Testing a local energy checked on a grid for a sextic single well

(a) A particle on the line has H = −d²/dx² + V with V = 4x⁶ + x³/4 (ħ²/2m = 1). E₀ is its lowest energy. Let C be the least value of Hξ/ξ at x = −1, 0 and 1, where ξ > 0 has −ξ′/ξ = 2x. Prove or refute the claim E₀ ≥ C.
(b) As in (a), with V = 4x⁶ + 4x³ and −ξ′/ξ = 4x³/3 + 2x/3.
(c) As in (a), with V = 4x⁶ + 9x³ and −ξ′/ξ = 2x³ + 2/3.

Bounds are rounded outwards (lower ones down, upper ones up), and in the proof C is rounded towards E₀. Gaps and percentages come from the rounded numbers as printed.

(a) The local energy is 4x⁶ + x³/4 + 2 − 4x², with the values
  x = −1: 4 − 1/4 − 4 + 2 = 7/4
  x = 0: 2
  x = 1: 4 + 1/4 − 4 + 2 = 9/4
so C = 7/4 = 1.75. But at x = −1/2 it is 1/16 − 1/32 − 1 + 2 = 33/32, which is lower, so Barta's inequality with ξ does not give C.

Take ψ = φ = e^(−5x²/4), so that ψ′/φ = −5x/2. Averaging over the normalized φ², x is Gaussian with mean 0 and variance 1/5, so ⟨x²⟩ = 1/5, ⟨x³⟩ = 0 and ⟨x⁶⟩ = 3/25. Then
  kinetic = ⟨25x²/4⟩ = 5/4
  potential = ⟨4x⁶ + x³/4⟩ = 12/25
and E₀ ≤ 5/4 + 12/25 = 173/100 = 1.73. That is less than C, so the claim is false.

A valid lower bound. For real W(x), integrating ‖ψ′ + Wψ‖² by parts gives H = A†A + U, with A = d/dx + W and U = V + W′ − W². As A†A ≥ 0, E₀ ≥ inf U, and a number lies under U if the difference can be written with no negative term. With W = bx³ + ax, U = (4 − b²)x⁶ − 2abx⁴ + x³/4 + (3b − a²)x² + a, and inf U is largest near a = 1.47 and b = 1.16. For W = 6x³/5 + 29x/20,
  W′ = 18x²/5 + 29/20 and W² = 36x⁶/25 + 87x⁴/25 + 841x²/400
  U = 64x⁶/25 − 87x⁴/25 + x³/4 + 599x²/400 + 29/20
  U − 29/20 = 64x⁶/25 − 87x⁴/25 + x³/4 + 599x²/400 = x²(x + 5/6)²[(64/25)(x − 5/6)² + 47/3600] + (1/16)x²(x + 493/270)² + 2653x²/58320 ≥ 0
so E₀ ≥ 29/20 = 1.45.

So 1.450 ≤ E₀ ≤ 1.730, a gap of 17% of the zero-point energy (1.62). Numerically (uncertified) E₀ ≈ 1.6180. On the same scale the lower bound misses it by 10%, and the upper by 6.9%. C = 1.75 lies above the numerical E₀ by 8.1% of that scale.

(b) The local energy is 4x⁶ + 4x³ + (4x² + 2/3) − (16x⁶/9 + 16x⁴/9 + 4x²/9) = 20x⁶/9 − 16x⁴/9 + 4x³ + 32x²/9 + 2/3, with the values
  x = −1: 20/9 − 16/9 − 4 + 32/9 + 2/3 = 2/3
  x = 0: 2/3
  x = 1: 20/9 − 16/9 + 4 + 32/9 + 2/3 = 26/3
so C = 2/3 < 0.667. But at x = −9/10 it is 59049/50000 − 729/625 − 729/250 + 72/25 + 2/3 = 96787/150000, which is lower, so Barta's inequality with ξ does not give C.

With W = kx³ + bx + a, U = (4 − k²)x⁶ − 2bkx⁴ + (4 − 2ak)x³ + (3k − b²)x² − 2abx + b − a², and inf U is largest near a = 0.398, b = 1.16 and k = 1.14. For W = x³ + 4x/3 + 1/2,
  W′ = 3x² + 4/3 and W² = x⁶ + 8x⁴/3 + x³ + 16x²/9 + 4x/3 + 1/4
  U = 3x⁶ − 8x⁴/3 + 3x³ + 11x²/9 − 4x/3 + 13/12
  U − 3/4 = 3x⁶ − 8x⁴/3 + 3x³ + 11x²/9 − 4x/3 + 1/3 = (x − 1/3)²[3(x + 1)²(x − 2/3)² + 2(x + 3/4)²] + (13/216)(x + 1)² ≥ 0
so E₀ ≥ 3/4 = 0.75. That exceeds C, so the claim is true here.

Upper bound. The mean energy of any trial state is at least E₀. Take ψ = φ = e^(−4(x + 1/4)²/3), so that ψ′/φ = −8x/3 − 2/3. Averaging over the normalized φ², x is Gaussian with mean −1/4 and variance 3/16, so ⟨x⟩ = −1/4, ⟨x²⟩ = 1/4, ⟨x³⟩ = −5/32 and ⟨x⁶⟩ = 107/512. Then
  kinetic = ⟨64x²/9 + 32x/9 + 4/9⟩ = 16/9 − 8/9 + 4/9 = 4/3
  potential = ⟨4x⁶ + 4x³⟩ = 107/128 − 5/8 = 27/128
and E₀ ≤ 4/3 + 27/128 = 593/384 < 1.545.

So 0.750 ≤ E₀ ≤ 1.545, a gap of 34% of the zero-point energy (2.35). Numerically (uncertified) E₀ ≈ 1.3489. On the same scale the lower bound misses it by 25%, and the upper by 8.3%. C ≈ 0.6667 lies below the numerical E₀ by 29% of that scale.

(c) The local energy is 4x⁶ + 9x³ + 6x² − (4x⁶ + 8x³/3 + 4/9) = 19x³/3 + 6x² − 4/9, with the values
  x = −1: −19/3 + 6 − 4/9 = −7/9
  x = 0: −4/9
  x = 1: 19/3 + 6 − 4/9 = 107/9
so C = −7/9 < −0.777. But at x = −3 it is −171 + 54 − 4/9 = −1057/9, which is lower, so Barta's inequality with ξ does not give C.

With W = bx³ + a, U = (4 − b²)x⁶ + (9 − 2ab)x³ + 3bx² − a², and inf U is largest near a = 0.849 and b = 1.68. For W = 17x³/10 + 17/20,
  W′ = 51x²/10 and W² = 289x⁶/100 + 289x³/100 + 289/400
  U = 111x⁶/100 + 611x³/100 + 51x²/10 − 289/400
  U + 29/40 = 111x⁶/100 + 611x³/100 + 51x²/10 + 1/400 = (111/100)x²(x² − 5/4)² + (111/40)x²(x + 611/555)² + 2107x²/888000 + 1/400 ≥ 0
so E₀ ≥ −29/40 = −0.725. That exceeds C, so the claim is true here.

Upper bound. Take ψ = φ = e^(−3(x + 1/2)²/2), so that ψ′/φ = −3x − 3/2. Averaging over the normalized φ², x is Gaussian with mean −1/2 and variance 1/6, so ⟨x⟩ = −1/2, ⟨x²⟩ = 5/12, ⟨x³⟩ = −3/8 and ⟨x⁶⟩ = 319/576. Then
  kinetic = ⟨9x² + 9x + 9/4⟩ = 15/4 − 9/2 + 9/4 = 3/2
  potential = ⟨4x⁶ + 9x³⟩ = 319/144 − 27/8 = −167/144
and E₀ ≤ 3/2 − 167/144 = 49/144 < 0.341.

So −0.725 ≤ E₀ ≤ 0.341, a gap of 22% of the zero-point energy (4.82). Numerically (uncertified) E₀ ≈ −0.2387. On the same scale the lower bound misses it by 10%, and the upper by 12%. C ≈ −0.7778 lies below the numerical E₀ by 11% of that scale.